Closed-form bounds for a benzenoid C₃₄H₂₀ hydrocarbon of eight rings in the Hubbard model

The molecule is C₃₄H₂₀, with the SMILES c1ccc2c(c1)ccc1c2ccc2c1ccc1c2ccc2ccc3ccc4ccccc4c3c21. Its 34 carbons, numbered in that order, have one π orbital each, and the 41 bonds are 1–2–3–4–5–6, 7–8–…–34, 1–6, 4–10, 5–7, 9–14, 13–18, 17–34, 21–34, 24–33 and 27–32. The Hamiltonian is H = −t Σ hᵢⱼ + U Σ nᵢ↑nᵢ↓, where hᵢⱼ = Σσ (c†ᵢσ cⱼσ + h.c.) hops along a bond. Here t = 1 and U = 2.4, so energies are in units of t.

We bracket E₀, the lowest energy of this finite lattice model with 34 π electrons, from the bond graph and its spectrum. Working figures are rounded, while bounds come from interval arithmetic.

Bounds are rounded outwards (lower ones down, upper ones up), and working figures to the nearest. Gaps and percentages come from the printed bounds.

The graph is bipartite, with the 17 atoms 1, 3, 5, 8, 10, 12, 14, 16, 18, 20, 22, 24, 26, 28, 30, 32 and 34 on one sublattice and 17 on the other, so by Lieb's theorem the ground state has spin 0. Its adjacency matrix A has no zero eigenvalues, and the eigenvalues are ±x, where y = x² solves y¹⁷ − 41y¹⁶ + 758y¹⁵ − … − 3025 = 0. So x = 2.5922, 2.4702, 2.2679, 2.0505, 1.8092, 1.6065, 1.5689, 1.4478, 1.3562, 1.2925, 1.1630, 1.0559, 0.9070, 0.7819, 0.6501, 0.6094 and 0.4626. Dropping the repulsion gives E₀ ≥ −2Σx ≥ −48.184.

Langer and Mattis's bound splits H − 20.4 by spin, into two copies of Tσ + 0.6Σsᵢ(nᵢσ − ½), where Tσ is one spin's hopping and sᵢ = 2nᵢ,−σ − 1 = ±1 is conserved. With s the diagonal matrix of those signs, each is at least −½tr√(A² + 0.36 − 0.6(As + sA)). Changing sign on one sublattice reverses only the last term, so by concavity it can be dropped:
E₀ ≥ 20.4 − tr√(A² + 0.36) ≈ 20.4 − 2(2.6607 + 2.5420 + 2.3459 + 2.1365 + 1.9061 + 1.7149 + 1.6797 + 1.5672 + 1.4830 + 1.4250 + 1.3087 + 1.2145 + 1.0875 + 0.9856 + 0.8847 + 0.8552 + 0.7576) = −32.7096, and the certified bound is E₀ ≥ −32.710.

Counting closed walks avoids the eigenvalues. From tr A² = 82, Jensen's inequality gives E₀ ≥ 20.4 − 34√(41/17 + 0.36) ≥ −36.206. The graph has 41 bonds, 62 two-bond paths, 96 three-bond paths, 14 three-armed stars and eight 6-cycles, so tr A⁴ = 2×41 + 4×62 = 330 and tr A⁶ = 2×41 + 12×62 + 6×96 + 12×14 + 12×8 = 1666. The Gauss rule with these moments of y = x² has nodes at the roots of 281y² − 1849y + 1732, 1.13119 and 5.44889, with weights 23.91600 and 10.08400. It can only overestimate √(y + 0.36), whose fourth derivative is negative, so E₀ ≥ −33.109, which recovers 89% of the 3.496 that Jensen lost.

For upper bounds, let the two spins fill the negative levels of −A with opposite staggered potentials ±Δ. At Δ = 0.3, with ω = √(x² + Δ²), each eigenvalue ±x contributes −x²/ω to the hopping energy and Δ/ω to the total staggered moment.

x | eigenvalues | ω | x²/ω | Δ/ω
2.5922 | 2 | 2.6095 | 2.5750 | 0.1150
2.4702 | 2 | 2.4884 | 2.4521 | 0.1206
2.2679 | 2 | 2.2877 | 2.2483 | 0.1311
2.0505 | 2 | 2.0723 | 2.0289 | 0.1448
1.8092 | 2 | 1.8339 | 1.7848 | 0.1636
1.6065 | 2 | 1.6343 | 1.5792 | 0.1836
1.5689 | 2 | 1.5973 | 1.5410 | 0.1878
1.4478 | 2 | 1.4786 | 1.4176 | 0.2029
1.3562 | 2 | 1.3890 | 1.3242 | 0.2160
1.2925 | 2 | 1.3269 | 1.2590 | 0.2261
1.1630 | 2 | 1.2011 | 1.1261 | 0.2498
1.0559 | 2 | 1.0977 | 1.0157 | 0.2733
0.9070 | 2 | 0.9553 | 0.8611 | 0.3140
0.7819 | 2 | 0.8375 | 0.7300 | 0.3582
0.6501 | 2 | 0.7160 | 0.5903 | 0.4190
0.6094 | 2 | 0.6792 | 0.5468 | 0.4417
0.4626 | 2 | 0.5514 | 0.3881 | 0.5441

The hopping energy is −46.9364, and the moment per atom is m = 0.25245. Each atom's double occupancy is (1 − mᵢ²)/4, and uneven moments only lower the total, so this spin-density wave's repulsion is at most 20.4(1 − m²) ≈ 19.0999, and E₀ ≤ −27.836. A self-consistent unrestricted determinant reaches −27.862, with |n↑ − n↓| = 0.35 (7, 20, 26), 0.34 (12, 15, 16, 22, 23, 25), 0.33 (8, 11, 19), 0.32 (6, 28), 0.31 (3, 31), 0.29 (2, 30), 0.28 (1, 29), 0.26 (33), 0.25 (18, 34), 0.24 (9, 10, 13, 14, 17), 0.23 (21, 24), 0.22 (4, 27, 32) and 0.21 (5) on the atoms in brackets.

The free determinant Φ can also be mixed with Σ(nᵢ↑ − ½)(nᵢ↓ − ½)Φ. Φ's bond orders pᵢⱼ = (sign A)ᵢⱼ run from 0.472 on 4–10 to 0.763 on 25–26. Before rounding, they have Σp⁴ = 5.7404 over all pairs and Σp³ = 8.9093 over bonds. By Wick's theorem the new state has norm² v = (34 + 2×5.7404)/16 = 2.8426, and lies (48.1836 + 2×8.9093)/(4v) = 5.8047 above Φ. This two-state mixture has about −27.7836 + 2.90235 − √(2.90235² + 5.76v), and gives E₀ ≤ −29.860.

With the two-state mixture, −32.710 ≤ E₀ ≤ −29.860, a gap of 9.5% of that state's binding energy from separate atoms. Redoing the closed-form constructions at other U, with Δ retuned (to 0, the free determinant, for U ≤ 2), gives:

U | E₀ ≥ | ≤ spin-density wave | ≤ two-state mixture | gap to the best of these
0.5 | −44.171 | −43.933 | −44.053 | 0.27%
1 | −40.615 | −39.683 | −40.137 | 1.2%
2 | −34.700 | −31.183 | −32.730 | 6.0%
4 | −26.351 | −18.781 | −18.623 | 40%
8 | −17.154 | −10.004 | 8.923 | 71%
16 | −9.690 | −5.092 | 63.588 | 90%